Temple–Kato bounds from the top down for a linear rotor in an axial field

(a) A linear rotor has H = L² + V with V = (1/4) cos θ + 2 cos³θ, in units of its rotational constant. E₀ < E₁ < … are its levels among functions of θ alone. Starting from a crude lower bound on E₂, enclose E₁ and then E₀.
(b) As in (a), with V = (1/2) cos θ + 2 cos³θ.
(c) As in (a), with V = cos θ + 2 cos³θ.

Bounds are rounded outwards (lower ones down, upper ones up), and energy variances are rounded up. Gaps and percentages come from the rounded numbers as printed.

(a) Here ∇²ψ = ψ″ + ψ′ cot θ, with weight sin θ. With c = cos θ ∈ [−1, 1], V = 2c³ + c/4.

Without V, level n is n(n + 1). Since
  V + 9/4 = 2c³ + c/4 + 9/4 = (c + 1)[2(c − 1/2)² + 7/4] ≥ 0
min–max gives E₂ ≥ 6 − 9/4 = 15/4.

Write η for a state's mean energy and σ² for its variance. For χ = 2/5 + c − 2c²/5, (H − 2)χ = −4c⁵/5 + 2c⁴ + 7c³/10 − 27c²/20 + c/10. Averaging over the normalized measure, ⟨cⁿ⁺²⟩/⟨cⁿ⟩ = (n + 1)/(n + 3) and odd moments vanish, so ⟨c²⟩ = 1/3, ⟨c⁴⟩ = 1/5, ⟨c⁶⟩ = 1/7, ⟨c⁸⟩ = 1/9 and ⟨c¹⁰⟩ = 1/11. Then
  ‖χ‖² = ⟨4c⁴/25 − 4c³/5 + 17c²/25 + 4c/5 + 4/25⟩ = 4/125 + 17/75 + 4/25 = 157/375
  (χ, (H − 2)χ) = ⟨8c⁷/25 − 8c⁶/5 + 7c⁵/5 + 51c⁴/25 − 111c³/100 − 11c²/25 + c/25⟩ = −8/35 + 51/125 − 11/75 = 86/2625
  ‖(H − 2)χ‖² = ⟨16c¹⁰/25 − 16c⁹/5 + 72c⁸/25 + 124c⁷/25 − 507c⁶/100 − 149c⁵/100 + 157c⁴/80 − 27c³/100 + c²/100⟩ = 16/275 + 8/25 − 507/700 + 157/400 + 1/300 = 919/18480
so η₁ = 2 + (86/2625)/(157/375) = 2284/1099 and σ₁² = (919/18480)/(157/375) − (86/1099)² < 0.113. As (H − E₁)(H − 15/4) ≥ 0, E₁ ≥ 2284/1099 − 0.113/(15/4 − 2284/1099) > 2.010.

Now E₁ ≥ 2 serves in Temple's inequality for the lowest level. For ψ = 1 − 2c/3, Hψ = −4c⁴/3 + 2c³ − c²/6 − 13c/12. With the same moments,
  ‖ψ‖² = ⟨4c²/9 − 4c/3 + 1⟩ = 4/27 + 1 = 31/27
  (ψ, Hψ) = ⟨8c⁵/9 − 8c⁴/3 + 19c³/9 + 5c²/9 − 13c/12⟩ = −8/15 + 5/27 = −47/135
  ‖Hψ‖² = ⟨16c⁸/9 − 16c⁷/3 + 40c⁶/9 + 20c⁵/9 − 155c⁴/36 + 13c³/36 + 169c²/144⟩ = 16/81 + 40/63 − 31/36 + 169/432 = 3289/9072
so η = (−47/135)/(31/27) = −47/155 and σ² = (3289/9072)/(31/27) − (47/155)² < 0.224. Thus E₀ ≥ −47/155 − 0.224/(2 + 47/155) > −0.401.

Since E₀ ≤ −47/155, also (H + 47/155)(H − E₁) ≥ 0, and χ gives Kato's E₁ ≤ 2284/1099 + 0.113/(2284/1099 + 47/155) < 2.126.

So −0.401 ≤ E₀ ≤ −0.303, a gap of 5.1% of the zero-point energy (1.92). Numerically (uncertified) E₀ ≈ −0.3341. On the same scale the lower bound misses it by 3.5%, and the upper by 1.6%. The interval 2.010 ≤ E₁ ≤ 2.126, around the numerical 2.0708, is 4.8% of the numerical spacing.

(b) With c = cos θ ∈ [−1, 1], V = 2c³ + c/2.

Without V, level n is n(n + 1). Since
  V + 5/2 = 2c³ + c/2 + 5/2 = (c + 1)[2(c − 1/2)² + 2] ≥ 0
min–max gives E₂ ≥ 6 − 5/2 = 7/2.

For χ = 1/2 + c − c²/2, (H − 2)χ = −c⁵ + 2c⁴ + 3c³/4 − 3c²/2 + c/4. Averaging over the normalized measure, ⟨cⁿ⁺²⟩/⟨cⁿ⟩ = (n + 1)/(n + 3) and odd moments vanish, so ⟨c²⟩ = 1/3, ⟨c⁴⟩ = 1/5, ⟨c⁶⟩ = 1/7, ⟨c⁸⟩ = 1/9 and ⟨c¹⁰⟩ = 1/11. Then
  ‖χ‖² = ⟨c⁴/4 − c³ + c²/2 + c + 1/4⟩ = 1/20 + 1/6 + 1/4 = 7/15
  (χ, (H − 2)χ) = ⟨c⁷/2 − 2c⁶ + 9c⁵/8 + 5c⁴/2 − 5c³/4 − c²/2 + c/8⟩ = −2/7 + 1/2 − 1/6 = 1/21
  ‖(H − 2)χ‖² = ⟨c¹⁰ − 4c⁹ + 5c⁸/2 + 6c⁷ − 95c⁶/16 − 5c⁵/4 + 21c⁴/8 − 3c³/4 + c²/16⟩ = 1/11 + 5/18 − 95/112 + 21/40 + 1/48 = 919/13860
so η₁ = 2 + (1/21)/(7/15) = 103/49 and σ₁² = (919/13860)/(7/15) − (5/49)² < 0.132. As (H − E₁)(H − 7/2) ≥ 0, E₁ ≥ 103/49 − 0.132/(7/2 − 103/49) > 2.007.

Now E₁ ≥ 2 serves in Temple's inequality for the lowest level. For ψ = 1 − c + c²/2, Hψ = c⁵ − 2c⁴ + 9c³/4 + 5c²/2 − 3c/2 − 1. With the same moments,
  ‖ψ‖² = ⟨c⁴/4 − c³ + 2c² − 2c + 1⟩ = 1/20 + 2/3 + 1 = 103/60
  (ψ, Hψ) = ⟨c⁷/2 − 2c⁶ + 33c⁵/8 − 3c⁴ − c³ + 7c²/2 − c/2 − 1⟩ = −2/7 − 3/5 + 7/6 − 1 = −151/210
  ‖Hψ‖² = ⟨c¹⁰ − 4c⁹ + 17c⁸/2 − 4c⁷ − 127c⁶/16 + 61c⁵/4 + 7c⁴/2 − 12c³ − 11c²/4 + 3c + 1⟩ = 1/11 + 17/18 − 127/112 + 7/10 − 11/12 + 1 = 37963/55440
so η = (−151/210)/(103/60) = −302/721 and σ² = (37963/55440)/(103/60) − (302/721)² < 0.224. Thus E₀ ≥ −302/721 − 0.224/(2 + 302/721) > −0.512.

Since E₀ ≤ −302/721, also (H + 302/721)(H − E₁) ≥ 0, and χ gives Kato's E₁ ≤ 103/49 + 0.132/(103/49 + 302/721) < 2.155.

So −0.512 ≤ E₀ ≤ −0.418, a gap of 4.6% of the zero-point energy (2.06). Numerically (uncertified) E₀ ≈ −0.4431. On the same scale the lower bound misses it by 3.3%, and the upper by 1.2%. The interval 2.007 ≤ E₁ ≤ 2.155, around the numerical 2.1122, is 5.8% of the numerical spacing. Note that η₁ ≈ 2.1020 lies below E₁, so it is no upper bound.

(c) With c = cos θ ∈ [−1, 1], V = 2c³ + c.

Without V, level n is n(n + 1). Since
  V + 3 = 2c³ + c + 3 = (c + 1)[2(c − 1/2)² + 5/2] ≥ 0
min–max gives E₂ ≥ 6 − 3 = 3.

For χ = 3/5 + c − 4c²/5, (H − 2)χ = −8c⁵/5 + 2c⁴ + 2c³/5 − 11c²/5 + 3c/5 + 2/5. Averaging over the normalized measure, ⟨cⁿ⁺²⟩/⟨cⁿ⟩ = (n + 1)/(n + 3) and odd moments vanish, so ⟨c²⟩ = 1/3, ⟨c⁴⟩ = 1/5, ⟨c⁶⟩ = 1/7, ⟨c⁸⟩ = 1/9 and ⟨c¹⁰⟩ = 1/11. Then
  ‖χ‖² = ⟨16c⁴/25 − 8c³/5 + c²/25 + 6c/5 + 9/25⟩ = 16/125 + 1/75 + 9/25 = 188/375
  (χ, (H − 2)χ) = ⟨32c⁷/25 − 16c⁶/5 + 18c⁵/25 + 84c⁴/25 − 61c³/25 − 26c²/25 + 19c/25 + 6/25⟩ = −16/35 + 84/125 − 26/75 + 6/25 = 284/2625
  ‖(H − 2)χ‖² = ⟨64c¹⁰/25 − 32c⁹/5 + 68c⁸/25 + 216c⁷/25 − 264c⁶/25 − 16c⁵/25 + 173c⁴/25 − 58c³/25 − 7c²/5 + 12c/25 + 4/25⟩ = 64/275 + 68/225 − 264/175 + 173/125 − 7/15 + 4/25 = 8984/86625
so η₁ = 2 + (284/2625)/(188/375) = 729/329 and σ₁² = (8984/86625)/(188/375) − (71/329)² < 0.161. As (H − E₁)(H − 3) ≥ 0, E₁ ≥ 729/329 − 0.161/(3 − 729/329) > 2.010.

Now E₁ ≥ 2 serves in Temple's inequality for the lowest level. For ψ = 1 − c + c²/2, (H + 1)ψ = c⁵ − 2c⁴ + 5c³/2 + 5c²/2 − 2c. With the same moments,
  ‖ψ‖² = ⟨c⁴/4 − c³ + 2c² − 2c + 1⟩ = 1/20 + 2/3 + 1 = 103/60
  (ψ, (H + 1)ψ) = ⟨c⁷/2 − 2c⁶ + 17c⁵/4 − 13c⁴/4 − c³ + 9c²/2 − 2c⟩ = −2/7 − 13/20 + 3/2 = 79/140
  ‖(H + 1)ψ‖² = ⟨c¹⁰ − 4c⁹ + 9c⁸ − 5c⁷ − 31c⁶/4 + 41c⁵/2 − 15c⁴/4 − 10c³ + 4c²⟩ = 1/11 + 1 − 31/28 − 3/4 + 4/3 = 131/231
so η = −1 + (79/140)/(103/60) = −484/721 and σ² = (131/231)/(103/60) − (237/721)² < 0.223. Thus E₀ ≥ −484/721 − 0.223/(2 + 484/721) > −0.755.

Since E₀ ≤ −484/721, also (H + 484/721)(H − E₁) ≥ 0, and χ gives Kato's E₁ ≤ 729/329 + 0.161/(729/329 + 484/721) < 2.272.

So −0.755 ≤ E₀ ≤ −0.671, a gap of 3.6% of the zero-point energy (2.31). Numerically (uncertified) E₀ ≈ −0.6908. On the same scale the lower bound misses it by 2.8%, and the upper by 0.86%. The interval 2.010 ≤ E₁ ≤ 2.272, around the numerical 2.2005, is 9.1% of the numerical spacing.